A stack of three layers of electrons

Fermions with the Coulomb interaction fill parallel planes, each with density 1/(πr_s²) and a neutralizing background in that plane, with no tunnelling. In Hartree units, we bound the ground-state energy per particle, ε, for d = 0.8, 2 and 5.

Layer | Height z | Charge | r_s | Flavours | Principal masses
1 | 0 | −1 | 2 | 6 | 1, 4
2 | d | −1 | 4 | 2 | 1
3 | 2d | −1 | 2 | 1 | 5, 10

Bounds on ε are rounded outwards (lower ones down, upper ones up). Gaps and the trial's gain come from the printed numbers.

A layer with ν flavours has kinetic energy at least t = 1/(ν m r_s²), and its Fermi sea has the exchange energy −8/(3π√ν r_s), with m the masses' geometric mean and exchange reduced by the ellipse. From above, each layer is independently a sea, a polarized sea or a crystal (a polarized determinant of Gaussians on a triangular lattice). Let x be its share of the particles.

Layer | Share x | t | Exchange | Best state | Kinetic | Potential
1 | 4/9 | 0.0208 | −0.168 | polarized | 0.1250 | −0.4120
2 | 1/9 | 0.0312 | −0.150 | crystal | 0.0787 | −0.2292
3 | 4/9 | 0.0354 | −0.421 | crystal | 0.0649 | −0.4871
So Σxt = 0.0284 and ε ≤ −0.331.

From below (Onsager, Lieb–Narnhofer), smear each charge of layer i, and its background, over a ball of radius Rᵢ, and let zᵢⱼ be the layers' distances. By Newton's theorem that can only lower repulsion. The smeared energy is positive, once the self-energies 3x/(5R) are added. A sheet's potential is −2πn|z|, so unsmearing the backgrounds costs xᵢ⟨|zᵢⱼ + h − h′| − zᵢⱼ⟩/r_s,j² for each ordered pair of layers, h and h′ being heights in their balls. Within a layer that's 18xR/(35r_s²). For hollow shells 3/5 and 18/35 become 1/2 and 2/3.

d = 0.8 | 1 | 2 | 3
R | 1.74 | 1.64 | 1.74
R/r_s | 0.87 | 0.41 | 0.87
self-energy | 0.1533 | 0.0407 | 0.1533
own background | 0.0994 | 0.0059 | 0.0994
The overlap 1–2 (1.74 + 1.64 > 0.8) costs 0.0160, 2–3 (1.64 + 1.74 > 0.8) costs 0.0160 and 1–3 (1.74 + 1.74 > 1.6) costs 0.0143. So ε ≥ 0.0284 − 0.3473 − 0.2047 − 0.0463, which certifies −0.570.

d = 2 | 1 | 2 | 3
R | 2.1 | 2.2 | 2.1
R/r_s | 1.1 | 0.55 | 1.1
self-energy | 0.1270 | 0.0303 | 0.1270
own background | 0.1200 | 0.0079 | 0.1200
The overlap 1–2 (2.1 + 2.2 > 2) costs 0.0042 and 2–3 (2.2 + 2.1 > 2) costs 0.0042. The remaining overlap 1–3 costs less than 0.0001. So ε ≥ 0.0284 − 0.2843 − 0.2479 − 0.0085, which certifies −0.513.

d = 5 | 1 | 2 | 3
R | 2.2 | 4.1 | 2.2
R/r_s | 1.1 | 1.0 | 1.1
self-energy | 0.1212 | 0.0163 | 0.1212
own background | 0.1257 | 0.0146 | 0.1257
The overlaps 1–2 and 2–3 together cost 0.0002. So ε ≥ 0.0284 − 0.2587 − 0.2660 − 0.0002, which certifies −0.497.

ε ≥ | d = 0.8 | d = 2 | d = 5
equal shells | −0.597 (R = 1.37) | −0.535 (R = 1.67) | −0.525 (R = 1.81)
unequal shells | −0.597 | −0.534 | −0.517
unequal balls | −0.570 | −0.513 | −0.497
best gap/0.359, the trial's gain over Σxt | 67% | 51% | 46%